Temple's bound by hand for the lowest Pᵉ level of charges −2, −1, +5 with masses 8, 1, 20

Particles 1, 2 and 3 have charges −2, −1, +5 and masses 8, 1, 20, and move in continuous space. With ħ = 1,
H = p₁²/16 + p₂²/2 + p₃²/40 − 10/r₁ − 5/r₂ + 2/r₁₂,
where r₁ and r₂ are measured from particle 3 and p₃ = −p₁ − p₂.
The Pᵉ sector has L = 1 and even parity. It has no s orbitals, so its continuum starts at E∞ = −500/7, the 2p energy of the pair (1, 3), whose reduced mass is 40/7. Enclose its lowest level E₁ with a single exponential, relative to the binding energy B = E∞ − E₁.

Bounds are rounded outwards (lower ones down, upper ones up). Gaps and the final percentages come from the printed numbers.

Removing the recoil. Particle 3's kinetic energy and a share of particle 1's attraction form a hydrogenic problem, with no s wave in this sector, so p₃²/40 − 2.86/r₁ ≥ −20 × 2.86²/8. That leaves an atom with a fixed centre:
H ≥ H′ = p₁²/16 + p₂²/2 − 7.14/r₁ − 5/r₂ + 2/r₁₂ − 20.449

The next level. Removing the positive term 2/r₁₂ lowers the first levels to −74.5536 (2p2p), −72.8174888… (2p3p), −72.20985 (2p4p) and −71.9286 (2p5p). On 2p2p, 2p3p and 2p4p, r₁₂ has the matrix D ≈ [1.004575, −0.3527762, −0.1474338; −0.3527762, 2.502037, −0.7516287; −0.1474338, −0.7516287, 4.601147], and by Cauchy–Schwarz 1/r₁₂ is at least the operator that is D⁻¹ on them and 0 elsewhere (Bazley's projection). Adding 2D⁻¹ to their energies gives [−72.4262984, 0.3369528, 0.1232083; 0.3369528, −71.9235175, 0.1568332; 0.1232083, 0.1568332, −71.7456081], with eigenvalues −72.5973, −71.9444 and −71.5538. 2p5p and the higher states stay put, so, rounding down, E₂ ≥ −71.945. With no level in between, (H − E₁)(H + 71.945) ≥ 0, which is Temple's E₁ ≥ ⟨H⟩ − σ²/(−71.945 − ⟨H⟩) for a state with ⟨H⟩ < −71.945 and variance σ².

An uncorrelated function. Take φ = A exp(−28.6r₁ − 0.7r₂), with wⱼ = xⱼ + iyⱼ, A = w₁z₂ − z₁w₂ and θᵢ the angle at particle i:
Hφ/φ = −71.82875 + 0.01/r₁ − 3.53/r₂ + 2/r₁₂ − 1.001 cos θ₃.
Here ⟨1/r₁⟩ = 14.3, ⟨1/r₂⟩ = 0.35, ⟨1/r₁₂⟩ ≈ 0.349791 and ⟨cos θ₃⟩ = 0, so ⟨H⟩ ≈ −71.828750 + 0.143000 − 1.235500 + 0.699582 = −72.221668, which rounds up to −72.2216. Also ⟨1/r₁₂²⟩ ≈ 0.163044, ⟨1/r₁²⟩ = 20449/75, ⟨1/(r₁r₁₂)⟩ ≈ 5.00301, ⟨1/r₂²⟩ = 49/300, ⟨1/(r₂r₁₂)⟩ ≈ 0.163060, ⟨cos² θ₃⟩ = 0.2 and ⟨cos θ₃/r₁₂⟩ ≈ 0.00284146. The covariances of 1/r₁, 1/r₂, 1/r₁₂ and cos θ₃ are
[68.16, 0, 9.987e-4, 0; 0, 0.04083, 0.04063, 0; 9.987e-4, 0.04063, 0.04069, 0.002841; 0, 0, 0.002841, 0.2000].
Weighted by the coefficients in Hφ/φ, the diagonal gives 0.00682 + 0.50878 + 0.16276 + 0.20040 and the cross terms −0.58503, so σ² ≈ 0.2937. Subtracting 0.2937/0.2766 gives −73.284 ≤ E₁ ≤ −72.2216.

A correlated function. Take φ = A exp(−28.6r₁ − r₂ − 0.35r₁₂):
Hφ/φ ≈ −72.16541 + 0.01/r₁ − 2.9/r₂ + 2.7875/r₁₂ − 1.25125 cos θ₁ − 0.35 cos θ₂ − 1.43 cos θ₃.
Here ⟨1/r₁⟩ ≈ 14.306, ⟨1/r₂⟩ ≈ 0.67461, ⟨1/r₁₂⟩ ≈ 0.67390, ⟨cos θ₁⟩ ≈ 0.034888, ⟨cos θ₂⟩ ≈ 0.99780 and ⟨cos θ₃⟩ ≈ 0.012211, so ⟨H⟩ ≈ −72.16541 + 0.14306 − 1.95637 + 1.87850 − 0.04365 − 0.34923 − 0.01746 = −72.51056, which rounds up to −72.5105. The covariances of 1/r₁, 1/r₂, 1/r₁₂, cos θ₁, cos θ₂ and cos θ₃ are
[68.198, 0.0018275, 0.0052213, −0.099597, 0.010443, −0.034859; 0.0018275, 0.15138, 0.14933, 0.010443, −0.0013889, −1.6997e-5; 0.0052213, 0.14933, 0.15046, −4.8292e-5, −0.0013812, 0.010443; −0.099597, 0.010443, −4.8292e-5, 0.19990, −9.6585e-5, −0.19919; 0.010443, −0.0013889, −0.0013812, −9.6585e-5, 3.7136e-5, −9.7127e-5; −0.034859, −1.6997e-5, 0.010443, −0.19919, −9.7127e-5, 0.20005].
Weighted by the coefficients in Hφ/φ, the diagonal gives 0.0068 + 1.2731 + 1.1691 + 0.3130 + 0.000005 + 0.4091 and the cross terms −3.1311, so σ² ≈ 0.0400. Subtracting 0.0400/0.5655 gives −72.5813 ≤ E₁ ≤ −72.5105.

For scale, a separate calculation with 111 Hylleraas terms gives −72.5163576 ≤ E₁ ≤ −72.5163552, whose upper end gives B ≈ 1.09. These are several choices of exp(−αr₁ − βr₂ + γr₁₂), some tuned on a coarse grid:
choice | α, β, γ | E₁ ≤ | σ² | E₁ ≥ | gap/B
hydrogenic | 200/7, 2.3809…, 0 | −72.0398 | 3.71 | −111.2 | 36
tuned for ⟨H⟩ at γ = 0 | 28.6, 1.4, 0 | −72.5028 | 0.735 | −73.83 | 1.2
tuned for Temple at γ = 0 | 28.6, 0.7, 0 | −72.2216 | 0.2937 | −73.284 | 0.97
tuned for ⟨H⟩ | 28.6, 1.1, −0.35 | −72.5158 | 0.0433 | −72.5917 | 0.070
tuned for Temple | 28.6, 1, −0.35 | −72.5105 | 0.0400 | −72.5813 | 0.065
exact cusps | 200/7, 2.3809…, 8/9 | −72.3691 | 8.59 | −92.7 | 19

One more term, ψ = (1 + t f) A exp(−28.6r₁ − r₂ − 0.35r₁₂), with t chosen for the lower bound:
f | t | E₁ ≤ | σ² | E₁ ≥ | gap/B
r₁r₂ cos θ₃ | 0.0085 | −72.51059 | 0.03845 | −72.5786 | 0.062
(r₁ − r₂)² | −0.0061 | −72.5126 | 0.0334 | −72.5715 | 0.054
r₁r₂ | 0.015 | −72.5105 | 0.03185 | −72.5669 | 0.052
r₁ | 0.036 | −72.5107 | 0.0291 | −72.5622 | 0.047
r₂² | 0.021 | −72.49979 | 0.0426 | −72.5766 | 0.070
The table leaves out f = r₁₂, r₁₂², r₂ and (r₁₂ − r₂), each of which removes under 3% of the lower bound's error. For f = r₁, in Lehmann's form, E₁ ≥ −71.945 + ‖(H + 71.945)ψ‖²/⟨ψ|H + 71.945|ψ⟩ ≈ −71.945 − (0.35984 − 0.53184t + 8.2277t²)/(0.56558 + 0.10603t − 0.081651t²), which at t = 0.036 is at least −72.5622.

Measured from −72.5163552, that function's upper bound is 0.52% of B higher and its lower bound 4.2% lower, against 190% without repulsion. Bazley's small matrix itself gives E₁ ≥ −72.598, which is 7.5% lower.